A four-state model of the dipole moment μ_z of F₂AlH, bounded by hand

F₂AlH is planar (yz), with Al–H in that order along the twofold axis z. It has Al–F = 1.66 Å, Al–H = 1.56 Å and ∠FAlH = 121°. Take the Coulomb Hamiltonian Ĥ of 18 electrons (14 more are frozen) in 11 orbitals: 5a₁² 3b₂² 6a₁² 4b₂² 7a₁² 2b₁² 1a₂² 5b₂² 8a₁² of Hartree–Fock (RHF) in cc-pVDZ, and the lowest 2 of the 4 virtual combinations closest to the STO-3G space. A is the dipole moment μ_z, Σqz over all charges q, about the centre of nuclear charge (in D).

Keep only the RHF determinant Φ and the normalized parts 8a₁² → 9a₁² of ĤΦ, 8a₁ → 9a₁ of AΦ and 6a₁ 2b₁ → 3b₁ 9a₁ of ĤΦ. In that order, rounding defines a finite model. With rows separated by semicolons, the energy above Φ's, in 0.01 Eh, is
H = [0, 6, 0, 5; 6, 115, 11, 0; 0, 11, 54, −2; 5, 0, −2, 149],
and A = 1.764 + 0.1B, with
B = [0, 0, 33, 0; 0, 99, 33, 0; 33, 33, 50, 0; 0, 0, 0, −76].
Enclose ⟨B⟩ in the lowest eigenvector ψ of H, whose eigenvalue is E₀. Bounds are rounded outwards.

The bounds on s² and 2sΔ, and the second proof's energy U, are rounded up before they are used. Widths and the percentage come from the printed numbers.

Without its first row and column, H has Gershgorin discs that start at 115 − 11 = 104, 54 − 11 − 2 = 41 and 149 − 2 = 147. By interlacing, its second eigenvalue is at least β = 41. The discs of B give −76 ≤ B ≤ 132. A trial vector with mean energy U and variance σ² is within an angle of ψ whose sine s obeys s² ≤ σ²/(σ² + (β − U)²). If B has mean b and variance Δ² in it, splitting ψ along and across it gives b − 2sΔ − s²(b + 76) ≤ ⟨B⟩ ≤ b + 2sΔ + s²(132 − b).

Φ itself has U = b = 0, σ² = 6² + 5² = 61 and Δ² = 33² = 1089. So s² ≤ 61/(61 + 41²) ≈ 0.0351, 2sΔ ≤ 12.4, and ⟨B⟩ lies in [−16, 18].

First-order perturbation theory gives (1, −6/115, 0/54, −5/149), and 20 times that rounds to v = (20, −1, 0, −1). Then v·v = 402, Hv = (−11, 5, −9, −49) and Bv = (0, −99, 627, 76), so U = −176/402 ≈ −0.43781, σ² = 2628/402 − U² ≈ 6.3456, b = 23/402 ≈ 0.057 and Δ² = 408706/402 − b² ≈ 1017. So s² ≤ 6.3456/(6.3456 + 41.438²) ≈ 0.00369, 2sΔ ≤ 3.88, and ⟨B⟩ lies in [−4.2, 4.5].

Correcting each entry but the first by its residual over H_ii − U gives (20, −1 − 4.6/115.4, 9/54.4, −1 + 49.4/149.4), and 5 times that rounds to v = (100, −5, 1, −3). Then v·v = 10035, Hv = (−45, 36, 5, 51) and Bv = (33, −462, 3185, 228), so U = −4828/10035 ≈ −0.481116, σ² = 5947/10035 − U² ≈ 0.36115, b = 8111/10035 ≈ 0.808 and Δ² = 10410742/10035 − b² ≈ 1037. So s² ≤ 0.36115/(0.36115 + 41.481²) ≈ 0.000210, 2sΔ ≤ 0.934, and ⟨B⟩ lies in [−0.2, 1.8].

A second proof needs no gap. If H + λB − L is positive, its mean in ψ gives λ⟨B⟩ ≥ L − E₀ ≥ L − U, with U = −0.4811 from the last v. Each L is just under the lowest eigenvalue of H + λB, found numerically, at the best of 12 round λ of each sign. For λ = 0.01 and L = −0.4779 that matrix is [0.4779, 6, 0.33, 5; 6, 116.4679, 11.33, 0; 0.33, 11.33, 54.9779, −2; 5, 0, −2, 148.7179]. Eliminating from the last row up, exactly but shown rounded, leaves [0.3098, 6, 0.39724; 6, 116.4679, 11.33; 0.39724, 11.33, 54.951], then [0.30692, 5.9181; 5.9181, 114.13184], and finally 0.30692 − 5.9181²/114.13184 ≈ 5×10⁻⁵. All pivots are positive, so ⟨B⟩ ≥ (−0.4779 + 0.4811)/0.01 = 0.32.

For λ = −0.01 and L = −0.4936 that matrix is [0.4936, 6, −0.33, 5; 6, 114.5036, 10.67, 0; −0.33, 10.67, 53.9936, −2; 5, 0, −2, 150.2536]. Eliminating from the last row up, exactly but shown rounded, leaves [0.32721, 6, −0.26345; 6, 114.5036, 10.67; −0.26345, 10.67, 53.96698], then [0.32593, 6.05209; 6.05209, 112.394], and finally 0.32593 − 6.05209²/112.394 ≈ 4×10⁻⁵. All pivots are positive, so ⟨B⟩ ≤ (−0.4936 + 0.4811)/(−0.01) = 1.25.

The second proof's interval is 2.2 times narrower than the first proof's best. Together they put ⟨B⟩ in [0.32, 1.25], and this model's ⟨A⟩ in [1.796, 1.889] D. Diagonalization (uncertified) gives E₀ = −0.4837, a second eigenvalue of 52.1 against β = 41, and ⟨B⟩ = 0.784, of whose size the width is 119%. With all ¹A₁ states of these orbitals, ⟨A⟩ would be 1.75; the bounds cover neither the truncation nor the rounding.